Classical Heisenberg spins on the centred rectangular lattice, with J₁, J₂, J₃, J₄ and J₆

The infinite centred rectangular lattice consists of the integer points (x, y) with x + y even, with metric R² = x² + 2y². Each site has a classical unit vector S in three dimensions, and H = Σ J Sᵢ·Sⱼ, counting each pair once, with couplings labelled by symmetry class.

class | R² | example | pairs per site
1 | 3 | (0,0) to (1,1) | 2
2 | 4 | (0,0) to (2,0) | 1
3 | 8 | (0,0) to (0,2) | 1
4 | 11 | (0,0) to (3,1) | 2
6 | 16 | (0,0) to (4,0) | 1

Bound the ground-state energy per site, E₀, for (J₁, J₂, J₃, J₄, J₆) = (6, 1, 3, −3, 2), (−2, 1, 2, 1, 2), (10, 4, 1, −1, 3) and (5, 1, 4, 1, −4).

Decimal bounds are rounded outwards (lower ones down, upper ones up). The field that saturates the spins is rounded up, and gaps come from the printed bounds.

The Luttinger–Tisza method relaxes |S| = 1 on every site to ⟨|S|²⟩ = 1 on average. The energy is then a quadratic form in Fourier modes, so E₀ ≥ min λ(k), where λ is Λ = ½ Σ J e^(ik·r), summed over the separations r. Here k·r = ux + vy.
Λ = 2J₁ cos u cos v + J₂ cos 2u + J₃ cos 2v + 2J₄ cos 3u cos v + J₆ cos 4u

Symmetric points of the zone give:
k₁ = (0°, 0°): 2J₁ + J₂ + J₃ + 2J₄ + J₆
k₂ = (90°, 90°): J₆ − J₂ − J₃
k₃ = (0°, 180°): J₂ + J₃ + J₆ − 2J₁ − 2J₄

For (6, 1, 3, −3, 2), in terms of each class's mean C = ⟨Sᵢ·Sⱼ⟩, the energy per site is E = 12C₁ + C₂ + 3C₃ − 6C₄ + 2C₆ ≥ −24. A squared sum of the spins a, b, c, … of a cluster is never negative, and averaging it over the cluster's symmetry images constrains these means. Brackets give the classes of its pairs. Elaborate squares can do better than simple ones, but are listed only where they match the best bound from λ.
On the rhombus a (1,−1), b (0,0), c (2,0), d (1,1) [ab, ac, bd, cd in class 1; bc in 2; ad in 3], ⟨|a + b + c + d|²⟩ = 4 + 8C₁ + 2C₂ + 2C₃, so L₁ = 2 + 4C₁ + C₂ + C₃ ≥ 0.
On the 4-site cluster a (0,0), b (1,1), c (3,1), d (0,2) [ab, bd in 1; bc in 2; ad in 3; ac, cd in 4], L₂ = ⟨|a + b − 2c + d|²⟩ = 7 + 4C₁ − 4C₂ + 2C₃ − 8C₄ ≥ 0.
On (0,0), (2,0), (1,1) [ac, bc in 1; ab in 2], L₃ = ⟨|a + b + c|²⟩ = 3 + 4C₁ + 2C₂ ≥ 0.
On a (−2,0), b (0,0), c (2,0), d (1,1) [bd, cd in 1; ab, bc in 2; ad in 4; ac in 6], L₄ = ⟨|a + b + 2c + d|²⟩ = 7 + 6C₁ + 6C₂ + 2C₄ + 4C₆ ≥ 0. So E + 25/2 = (5/4)L₁ + (7/8)L₂ + (1/8)L₃ + (1/2)L₄ ≥ 0.
In floating point, λ = 12, −2, 0 at the symmetric points. A numerical search suggests the line k = (q, 0). Along it, with t = cos q, λ = 16t⁴ − 24t³ − 14t² + 30t + 4, which is least at t = −0.6514. The least found is −11.9680, at k = (130.6°, 0°). A grid of N steps along each reciprocal period misses at most B(2π/N)²/8, where B sums bounds on Λ's second derivatives in those phases. With B = 66, the grids N = 8, 64, 8192 (refined only where needed, in interval arithmetic) have the least λ = −11.7279, −11.9471, −11.9680, and so prove E₀ ≥ −16.9, −12.027, −11.9681.
Coplanar spins at azimuth k·r on the site at r, with k = (130.6°, 0°), all at polar angle 90° (as whenever none is given), have C = (−0.650774, −0.152986, 1, 0.849893, −0.953191) and E ≤ −11.9680. So −11.9681 ≤ E₀ ≤ −11.9680. Relative to the size of the upper bound, the gaps were 101% (bonds), 4.4% (squares) and 0.00084% (Luttinger–Tisza, all from the grid and rounding). The lower bound used only ⟨|S|²⟩ = 1, so it holds for every mode. The uniform mode has eigenvalue 12, so at magnetization M, E ≥ −11.9681 + 23.9681M², and a field h ≥ 47.94, which adds −hM, saturates the spins.

For (−2, 1, 2, 1, 2), E = −4C₁ + C₂ + 2C₃ + 2C₄ + 2C₆ ≥ −11.
On the sites of L₁, ⟨|b + c − a − d|²⟩ = 4 − 8C₁ + 2C₂ + 2C₃, so L₅ = 2 − 4C₁ + C₂ + C₃ ≥ 0.
On (0,0), (3,1), (0,2) [ac in 3; ab, bc in 4], L₆ = ⟨|a + b + c|²⟩ = 3 + 2C₃ + 4C₄ ≥ 0. So E + 11/2 = L₅ + (1/2)L₆ + 2(1 + C₆) ≥ 0.
Here λ = 3, −1, 7 at the symmetric points. The least found is −5.2183, at k = (48.9°, 57.5°). With B = 36, the grids N = 8, 64, 8192 have the least λ = −5, −5.2092, −5.21827, and so prove E₀ ≥ −7.8, −5.253, −5.2183.
Coplanar spins with k = (48.9°, 57.5°) have C = (0.35321, −0.13572, −0.42262, −0.44908, −0.96316) and E ≤ −5.2182. So −5.2183 ≤ E₀ ≤ −5.2182. The gaps were 111% (bonds), 5.4% (squares) and 0.0019% (Luttinger–Tisza, all from the grid and rounding).

For (10, 4, 1, −1, 3), E = 20C₁ + 4C₂ + C₃ − 2C₄ + 3C₆ ≥ −30. Better, E + 37/2 = (60/13)L₁ + (7/26)L₂ + (1/13)L₄ + (54/13)(1 − C₃) + (35/13)(1 + C₆) ≥ 0.
Here λ = 26, −2, −10 at the symmetric points. A numerical search suggests the line k = (q, 180°). Along it, with t = cos q, λ = 24t⁴ + 8t³ − 16t² − 26t, which is least at t = 0.7250. The least found is −17.5806, at k = (43.5°, 180°). With B = 64, the grids N = 8, 64, 8192 have the least λ = −17.5563, −17.5563, −17.5806, and so prove E₀ ≥ −22.5, −17.634, −17.5807.
Coplanar spins with k = (43.5°, 180°) have C = (−0.7253744, 0.0523360, 1, 0.6494480, −0.9945219) and E ≤ −17.5806. So −17.5807 ≤ E₀ ≤ −17.5806. The gaps were 71% (bonds), 5.2% (squares) and 0.00057% (Luttinger–Tisza, all from the grid and rounding).

For (5, 1, 4, 1, −4), E = 10C₁ + C₂ + 4C₃ + 2C₄ − 4C₆ ≥ −21.
On the sites of L₆, L₇ = ⟨|2a + 3b + 2c|²⟩ = 17 + 8C₃ + 24C₄ ≥ 0.
On the sites of L₁, L₈ = ⟨|2a + b + 2c + 2d|²⟩ = 13 + 24C₁ + 4C₂ + 8C₃ ≥ 0. So E + 23/2 = (1/12)L₇ + (5/12)L₈ + (2/3)(1 − C₂) + 4(1 − C₆) ≥ 0.
Here λ = 13, −9, −11 at the symmetric points. A numerical search suggests the line k = (0, q). Along it, with t = cos q, λ = 8t² + 12t − 7, which is least at t = −3/4, where it is −23/2. The least found is −23/2, at k = (0°, 138.6°).
Coplanar spins with k = (0°, 138.6°) have C = (−0.75011107, 1, 0.12533323, −0.75011107, 1) and E ≤ −11.4999. So −23/2 ≤ E₀ ≤ −11.4999. The gaps were 83% (bonds) and 0.00087% (squares, at the level of rounding).